Two fermions and an impurity in a one-dimensional trap

Two identical fermions A of mass 1 and an atom B of mass 2 move on a continuous line, each in a harmonic trap with ħ = ω = 1. Pairs repel by gδ(x − x′), with g(AB) = 2. E is the second level of even parity of the internal motion, without the centre of mass's ½.

Bounds are rounded outwards (lower ones down, upper ones up). Gaps come from the printed numbers.

In mass-scaled coordinates this is a plane oscillator, where a pair of reduced mass μ makes a δ line of strength γ = g√μ: 2√(2/3) = 1.6330 for AB. Each ordering fills a wedge of angle φ, with cos²φ = (1/2) × (2/3)/1² = 1/3 (54.736°) for AAB and cos²φ = (2/3) × (2/3)/2² = 1/9 (70.529°) for ABA. Free levels are 3, 5, 5, 7, 7, 7, 9, 9, …, and hard cores on all three pairs give 1 + 360°/70.529° in ABA, so 5 ≤ E ≤ 6.105.

In the free states with (3, 1) and (1, 3) quanta along and across AA, √π V = 2 × 1.6330 × [[26/81, 16/81], [16/81, 41/81]] ≈ [[1.048, 0.645], [0.645, 1.653]], with eigenvalues 0.638 and 2.063, so first order estimates 5 + 0.638/√π = 5.360.

Weinstein weakens each line by letting it act on only n Hermite modes. With G their free resolvent, each negative eigenvalue of 1/γ + G(ε) is a level lifted above ε. One mode for each line lifts this level by less than 0.01.

Rayleigh–Ritz with polynomials in each wedge's polar coordinates gives upper bounds. Gaps are relative to the shift from 5, about 0.351.
n | trial functions | lower | upper | gap | time
1 | hard cores | 5.00 | 6.11 | 316% | 40 ms
2 | 10 | 5.14 | 6.06 | 262% | 50 ms
4 | 36 | 5.35098 | 5.35133 | 0.10% | 50 ms
8 | 78 | 5.35099230 | 5.35099271 | 0.00012% | 60 ms
So 5.35099230 ≤ E ≤ 5.35099271.

The same methods enclose the other low levels of this symmetry.
level | free | bounds (lower at n = 8) | all cores hard
lowest | 3 | [3.723664, 3.723666] | 1 + 180°/54.736° ≈ 4.289 in AAB
third | 5 | [5.692122, 5.692127] | 3 + 180°/54.736° ≈ 6.289 in AAB
fourth | 7 | [7.175558, 7.175559] | 1 + 360°/54.736° ≈ 7.577 in AAB
fifth | 7 | [7.321594, 7.321596] | 3 + 360°/70.529° ≈ 8.104 in ABA
sixth | 7 | [7.666046, 7.666059] | 5 + 180°/54.736° ≈ 8.289 in AAB

Scaling all couplings:
g(AB) | lower at n = 16 | upper
0.2 | 5.0363468 | 5.0363469
1 | 5.1833259 | 5.1833260
4 | 5.5889133 | 5.5889135
20 | 5.9821367 | 5.9821368